Order of two Bloch levels at Γ in a tetragonal lattice with space group P4₂/nnm

A particle in the infinite continuum has H = −∇² + V, with

V = 0.2 C₁ − 0.4 C₂ + 0.2 C₃
C₁ = sin x sin z − sin y sin z
C₂ = cos x cos y cos z
C₃ = cos 2x + cos 2y

The coordinates are the phases bᵢ·r of the cell's reciprocal basis, so ∇² = ∂x² + ∂y² + 1.5∂z², with energies in units of ħ²b₁²/2m. Reciprocal vectors G = (h, j, l) have integer entries, and |G|² = h² + j² + 1.5l².

At Bloch vector k = (0, 0, 0), sector A is even under (x, y, z) → (−x, y + π, z + π), and odd under (x + π, −y, z + π) and (x + π, y + π, −z). Sector B is odd under (−x, y + π, z + π), (y + π, x + π, z) and (x + π, y + π, −z). Bound their lowest levels, E_A and E_B, and Δ = E_B − E_A.

Bounds are rounded outwards (lower ones down, upper ones up). Percentages, and bounds on Δ for this V, come from the printed numbers.

Term by term V ≥ −(0.2×2 + 0.4×1 + 0.2×2) = −1.2, and subdividing the cell proves V ≥ v = −0.801.

Sector A has symmetrized waves of kinetic energy 1, 2.5, 3.5, …, of which twelve are needed.

function | kinetic energy t | mean square
f₁ = cos x | 1 | 1/2
f₂ = cos y cos z | 2.5 | 1/4
f₃ = cos x sin y sin z | 3.5 | 1/8
f₄ = cos x cos 2y | 5 | 1/4
f₅ = sin 2x sin z | 5.5 | 1/4
f₆ = cos 2x cos y cos z | 6.5 | 1/8
f₇ = cos x cos 2z | 7 | 1/4
f₈ = sin x cos y sin 2z | 8 | 1/8
f₉ = cos 3x | 9 | 1/2
f₁₀ = sin 2y sin 2z | 10 | 1/4
f₁₁ = cos 3y cos z | 10.5 | 1/4
f₁₂ = cos x cos 2y cos 2z | 11 | 1/8

C₁f₁ = −f₃ + (1/2) f₅
C₂f₁ = (1/2) f₂ + (1/2) f₆
C₃f₁ = (1/2) f₁ + f₄ + (1/2) f₉
Vf₁ = 0.1 f₁ − 0.2 f₂ − 0.2 f₃ + 0.2 f₄ + 0.1 f₅ − 0.2 f₆ + 0.1 f₉
C₁f₂ = (1/2) f₈ − (1/4) f₁₀
C₂f₂ = (1/4) f₁ + (1/4) f₄ + (1/4) f₇ + (1/4) f₁₂
C₃f₂ = (1/2) f₂ + f₆ + (1/2) f₁₁
Vf₂ = −0.1 f₁ + 0.1 f₂ − 0.1 f₄ + 0.2 f₆ − 0.1 f₇ + 0.1 f₈ − 0.05 f₁₀ + 0.1 f₁₁ − 0.1 f₁₂

So f₁ has energy θ = 1 + 0.1 = 1.1, and squared couplings (after normalization) w₂ = 0.2²/2 = 0.02, w₃ = 0.2²/4 = 0.01, w₄ = 0.2²/2 = 0.02, w₅ = 0.1²/2 = 0.005, w₆ = 0.2²/4 = 0.01 and w₉ = 0.1² = 0.01. Orthogonal to f₁ and f₂, H ≥ t + v ≥ 3.5 − 0.801 = 2.699. So E = 1.0707 is a lower bound if the Schur complement of H − E on f₁ and f₂ is nonnegative. Each other function lowers that by at most the product of its couplings over t + v − E, which leaves 1/2 × [[a, b], [b, c]], with
a = 0.0293 − 0.01/1.6283 − 0.02/3.1283 − 0.005/3.6283 − 0.01/4.6283 − 0.01/7.1283 ≥ 0.01182
c = 0.76465 − 0.005/3.1283 − 0.01/4.6283 − 0.005/5.1283 − 0.0025/6.1283 − 0.00125/8.1283 − 0.005/8.6283 − 0.0025/9.1283 ≥ 0.7585
|b| = |−0.1 + 0.01/3.1283 + 0.01/4.6283| ≤ 0.09465
As a > 0 and ac ≥ b², E_A ≥ 1.0707. From above, f₁ + u f₂ has energy (1.1 − 0.2 u + 1.3 u²)/(1 + 0.5 u²), and u = 0.13 gives E_A ≤ 1.0868.

Sector B starts at t = 1, 5, 5.5, …, of which nine are needed.

function | t | mean square
g₁ = sin x + sin y | 1 | 1
g₂ = cos 2x sin y + sin x cos 2y | 5 | 1/2
g₃ = cos 2x sin z − cos 2y sin z | 5.5 | 1/2
g₄ = sin 2x cos y cos z + cos x sin 2y cos z | 6.5 | 1/4
g₅ = sin 3x + sin 3y | 9 | 1
g₆ = sin 3x sin y sin z − sin x sin 3y sin z | 11.5 | 1/4
g₇ = sin 3x cos 2y + cos 2x sin 3y | 13 | 1/2
g₈ = cos 3x sin 2y cos z + sin 2x cos 3y cos z | 14.5 | 1/4
g₉ = cos 4x sin y + sin x cos 4y | 17 | 1/2

C₁g₁ = −(1/2) g₃
C₂g₁ = (1/2) g₄
C₃g₁ = −(1/2) g₁ + g₂ + (1/2) g₅
Vg₁ = −0.1 g₁ + 0.2 g₂ − 0.1 g₃ − 0.2 g₄ + 0.1 g₅
C₁g₂ = −(1/2) g₃ + (1/2) g₆
C₂g₂ = (1/4) g₄ + (1/4) g₈
C₃g₂ = (1/2) g₁ − (1/2) g₂ + (1/2) g₇ + (1/2) g₉
Vg₂ = 0.1 g₁ − 0.1 g₂ − 0.1 g₃ − 0.1 g₄ + 0.1 g₆ + 0.1 g₇ − 0.1 g₈ + 0.1 g₉

Here θ = 1 − 0.1 = 0.9, and w₂ = 0.2²/2 = 0.02, w₃ = 0.1²/2 = 0.005, w₄ = 0.2²/4 = 0.01 and w₅ = 0.1² = 0.01. Keeping g₁ and g₂, with E = 0.8904 below 5.5 − 0.801:
a = 0.0096 − 0.005/3.8086 − 0.01/4.8086 − 0.01/7.3086 ≥ 0.00483
c = 2.0048 − 0.005/3.8086 − 0.0025/4.8086 − 0.0025/9.8086 − 0.005/11.3086 − 0.0025/12.8086 − 0.005/15.3086 ≥ 2.00174
|b| = |0.1 − 0.005/3.8086 − 0.005/4.8086| ≤ 0.09765
As a > 0 and ac ≥ b², E_B ≥ 0.8904. From above, g₁ + u g₂ has energy (0.9 + 0.2 u + 2.45 u²)/(1 + 0.5 u²), and u = −0.05 gives E_B ≤ 0.8951.

So far −0.1964 ≤ Δ ≤ −0.1756, which already puts B lower. Now let P project on a sector's n functions of least kinetic energy, listed above or not. Ritz's upper bound ignores the rest. Schur's lower bound keeps the couplings to them, but lowers V to −0.801 among them. Aronszajn's lowers W = V + 0.801 ≥ 0 to WP(PWP)⁻¹PW, and also bounds the second level, which Temple's inequality needs.

sector | n | Ritz (upper) | Schur | Aronszajn | Temple | (upper − best lower)/splitting | time
A | 1 | 1.100 | 1.051 | 1.054 | 0.984 | 25% | 4 ms
A | 3 | 1.083 | 1.072 | 1.072 | 1.055 | 6.0% | 4 ms
A | 8 | 1.0758 | 1.0743 | 1.0743 | 1.0689 | 0.82% | 4 ms
A | 18 | 1.0744787 | 1.0744713 | 1.0744713 | 1.0744179 | 0.0040% | 5 ms
A | 42 | 1.07447190 | 1.07447181 | 1.07447181 | 1.07447074 | 4.9×10⁻⁵% | 7 ms
B | 1 | 0.900 | 0.889 | 0.889 | 0.886 | 6.0% | 4 ms
B | 3 | 0.8941 | 0.8906 | 0.8906 | 0.8890 | 1.9% | 4 ms
B | 7 | 0.8911476 | 0.8911401 | 0.8911402 | 0.8911238 | 0.0040% | 5 ms
B | 17 | 0.89114079 | 0.89114068 | 0.89114068 | 0.89114024 | 6.0×10⁻⁵% | 5 ms

Hence −0.18333122 ≤ Δ ≤ −0.18333102, and B is lower. Among all the levels at this k (uncertified), E_A is shared by bands 4 and 5 and E_B is band 3.

First-order perturbation theory gives Δ = −0.2. Second order gives 1.1 − 0.02/1.5 − 0.01/2.5 − 0.02/4 − 0.005/4.5 − 0.01/5.5 − 0.01/8 ≈ 1.07349 for A, which is provably too low, by about 0.54% of |Δ|. For B it gives 0.9 − 0.02/4 − 0.005/4.5 − 0.01/5.5 − 0.01/8 ≈ 0.89082, which is provably too low, by about 0.17% of |Δ|.

By Hellmann–Feynman, ⟨C⟩ is a level's slope in that term's amplitude. The means in the converged states are uncertified, and the last column is proved.

term | mean in f₁ | in state A | in g₁ | in state B | Δ without the term
C₁ | 0 | −0.05 | 0 | −0.01 | [−0.188, −0.187]
C₂ | 0 | 0.07 | 0 | 0.01 | [−0.196, −0.195]
C₃ | 1/2 | 0.44 | −1/2 | −0.56 | [0.0171, 0.0172]

Removing C₃ reverses the order.